Delsarte–Yudin bounds for 64 pure states on ℂP² with the Riesz repulsion 1/r⁴

N = 64 pure states of a system with 3 levels act as classical particles. Unit vectors x and y have the distance r = √(1 − |⟨x,y⟩|²). The energy E sums 1/r⁴ over all 2016 pairs, and E₀ is its minimum.

Bounds are rounded outwards (lower ones down, upper ones up). Gaps come from the printed bounds, and shares of the gap are rounded so that they add up.

With t = |⟨x,y⟩|², a pair has f(t) = 1/(1 − t)². The zonal polynomials of ℂP² are P₁ = (3t − 1)/2, P₂ = (10t² − 8t + 1)/3, P₃ = (35t³ − 45t² + 15t − 1)/4, P₄ = (126t⁴ − 224t³ + 126t² − 24t + 1)/5, P₅ = (462t⁵ − 1050t⁴ + 840t³ − 280t² + 35t − 1)/6, … By the addition theorem, each structure factor S_k = 1 + (1/32) Σ_pairs P_k(t) is a sum of squares. For h = Σ c_k P_k,
E = 2048 c₀ − 32 h(1) + Σ_pairs (f − h) + 32 Σ_(k≥1) c_k S_k,
so E₀ ≥ 2048 c₀ − 32 h(1) if h ≤ f and c₁, c₂, … ≥ 0.

Where should h touch f? The uniform moments are ⟨t^j⟩ = 1/3, 1/6, 1/10, 1/15, 1/21, 1/28, … If S₁ to S_m vanished, a particle's 63 partners would have Σ t^j = 64⟨t^j⟩ − 1 = 61/3, 29/3, 27/5, 49/15, 43/21, 9/7, … up to j = m. Rule m, the Gauss or Radau quadrature for these sums, puts w partners at each root t of a polynomial. As f's derivatives are nonnegative, its Hermite interpolant there is an h ≤ f. Each has c_k ≥ 0, and proves E₀ ≥ 32 Σ w f. The last column is the rule's own 1 + Σ w P_(m+1)(t), which no real configuration can make negative. All entries are calculated from the unrounded t and w.
m | polynomial | t (w) | f(t) | lower bound | S_(m+1)
1 | 189t − 61 | 0.323 (63) | 2.180 | 4395 | −10
2 | t(61t − 29) | 0 (20.23), 0.475 (42.77) | 1.000, 3.634 | 5620 | −7.0
3 | 275t² − 202t + 23 | 0.141 (37.69), 0.594 (25.31) | 1.355, 6.057 | 6538 | −2.7
4 | t(115t² − 100t + 17) | 0 (8.78), 0.232 (35.08), 0.638 (19.13) | 1.000, 1.694, 7.622 | 6849 | −0.41
5 | 245t³ − 225t² + 45t − 1 | 0.025 (11.9), 0.251 (32.67), 0.642 (18.44) | 1.053, 1.781, 7.816 | 6873.3 | 4.1
At m = 6, the rule has a root outside (0, 1). Rule 5 has S₇ = 0.63, S₈ = −1.0, S₉ = 2.0, S₁₀ = 0.83, S₁₁ = 1.4.

For an explicit h of degree 4, round the nodes to 0, 0.25, 0.25, 0.65, 0.65 (doubled where h is tangent). Calculated unrounded and shown to 4 decimals, f's divided differences are
order 0: 1, 1.7778, 1.7778, 8.1633, 8.1633
order 1: 3.1111, 4.7407, 15.9637, 46.6472
order 2: 6.5185, 28.0574, 76.7088
order 3: 33.1368, 121.6283
order 4: 136.1408
h = 1 + 3.1111t + 6.5185t(t − 0.25) + 33.1368t(t − 0.25)² + 136.1408t(t − 0.25)²(t − 0.65)
= 1 − 1.9782t + 42.7047t² − 123.4251t³ + 136.1408t⁴
= 4.1916 + 13.5775 P₁ + 17.716 P₂ + 13.5546 P₃ + 5.4024 P₄.
Here f − h = t(t − 0.25)²(t − 0.65)² f⁽⁵⁾(ξ)/120 ≥ 0, h(1) = 54.442 and E₀ ≥ 6842.

Rule 5 violates S₈ ≥ 0. Linear programs go further, with h ≤ f proved in interval arithmetic.
degree | k > 5 held at S_k ≈ 0 | nearest shells t (w) with w ≥ 0.01, uncertified | lower bound | next S_k ≤ −0.002 (k ≤ 20) | seconds
8 | 8 | 0.099 (8.46), 0.261 (29.62), 0.643 (18.29) | 6876.0 | – | 0.06

The best of 1000 numerical descents has, numerically, 37 kinds of site, with t from 2×10⁻⁵ to 0.716. Its verified energy gives 6876.0 ≤ E₀ ≤ 6959.8. Relative to the upper bound, the gap is 37% at degree 1, 19% at 2, 6.1% at 3, 1.6% at 4, 1.2% at 5 and 1.2% at 8.

Of the remaining gap of 83.8, Σ (f − h) supplies 35.6% (all shares are uncertified, and from unrounded values). Here the trial's pairs are assigned to the relaxed optimum's nearest shell in t:
r | partners, relaxed | partners, trial | share of gap
0.597 | 18.3 | 18.25 | 30.3%
0.860 | 29.6 | 27.5 | 4.8%
0.949 | 8.46 | 9.94 | 0.2%
1.000 | 6.62 | 7.31 | 0.3%
The S_k supply 64.4%. Forbidding P_k at degree 8 adds the last column to the relative gap. A 0 means zero within the solvers' tolerance.
k | c_k | relaxed S_k | trial S_k | share of gap | loss
1 | 14.4 | 0 | 4.3×10⁻⁵ | under 0.1% | 63%
2 | 19.7 | 0 | 0.0020 | 1.6% | 32%
3 | 16.4 | 0 | 0.0093 | 5.8% | 16%
4 | 8.50 | 0 | 0.026 | 8.3% | 3.9%
5 | 2.24 | 0 | 0.55 | 46.8% | 0.060%
6 | 0 | 4.2 | 3.1 | 0% | 0
7 | 0 | 0.15 | 0.57 | 0% | 0
8 | 0.105 | 0 | 0.48 | 1.9% | 0.038%

No slack term can exceed the gap, so a ground state has every r ≥ 0.29 (by interval bounds on the last f − h; the trial's least is 0.533) and S₁ ≤ 83.8/(32c₁) ≤ 0.19.